Casimir inequalities for the spin-(2, 1) Heisenberg comb

Each cell n ∈ ℤ has spins aₙ and bₙ of lengths 2 and 1 (ħ = 1), and

H = Σₙ [2 aₙ·aₙ₊₁ + aₙ·bₙ].

Bound the ground-state energy per cell, e, in exact rationals by adding angular momenta.

Bounds and percentage ranges are rounded outwards (lower ends down, upper ends up). The gap and percentages come from the printed bounds.

Averaged over n, let x = ⟨aₙ·aₙ₊₁⟩ and y = ⟨aₙ·bₙ⟩, so that e = 2x + y. A block here is two groups of spins, with one coupling inside each and one between them. The pairs in a group of total length A add up to [A(A + 1) − Σs(s + 1)]/2, and groups of lengths A ≥ B have a scalar product in [−B(A + 1), AB]. A block's lowest level is a linear inequality on the means, and a linear program combines these.

Single bonds give x ≥ −6 and y ≥ −3, so e ≥ −12 − 3 = −15.

Blocks of three spins:
- a₂·(a₁ + a₃) ≥ −2×(4 + 1), so x ≥ −5 (the last optimum had −6).
Then e = 2x + y ≥ −10 − 3 = −13. An optimal point is x = −5, y = −3.

Blocks of four spins:
- a₂·(a₁ + b₂ + a₃) ≥ −2×(5 + 1), so 2x + y ≥ −12 (was −13).
Then e = (2x + y) ≥ −12. An optimal point is x = −5, y = −2. Such blocks of five or six gain nothing in x and y alone.

All two-group blocks of up to six among seven consecutive spins (ordered a₁, b₁, a₂, …), with 10 unknowns, stay at −12.

From above, take products of blocks in which two groups at full length are coupled to their least total spin. The projection theorem gives the moments, and a bond between blocks has their product. Periods of 1, 2, 3 and 4 cells were searched.
- Single spins, repeated every two cells: point a₁, b₂ up and b₁, a₂ down. Then x = −4 and y = −2, so e ≤ −10.
- Pairs: nothing lower was found.
- Up to five spins, repeated every four cells: couple a₂ + b₃ + a₄ (spin 5) with a₃ to total spin 3, pointing down, so that, for example, ⟨a₃·b₃⟩ = −12/5, ⟨a₂·a₃⟩ = −24/5, ⟨bᶻ₃⟩ = −9/10, ⟨aᶻ₂⟩ = −9/5 and ⟨aᶻ₃⟩ = 3/2; point a₁, b₂, b₄ up and b₁ down. Then x = (−2×18/5 − 2×24/5)/4 = −21/5 and y = (−2 − 2×9/5 − 12/5)/4 = −2, so e ≤ −52/5 = −10.4.

Numerically, locally translation-invariant density matrices on 6 spins certify e ≥ −11.855 (1 s for the best cluster tried), and a matrix-product state of bond dimension 32 certifies e ≤ −11.512 (2 s). The gap between the rational bounds −12 and −52/5 is 1.60, about 14% of |e| ≈ 11.512. By the numerical bounds, the rational lower bound's own error is 9 to 31% of that gap.

The matrix-product state has x = −4.593 and y = −2.327 (uncertified).

With coupling J on the y bonds, e = 2x + Jy. The inequalities above give:

J | optimal x, y | e ≥
0 to 1 | −5, −2 | −10 − 2J
1 to 8 | −9/2, −3 | −9 − 3J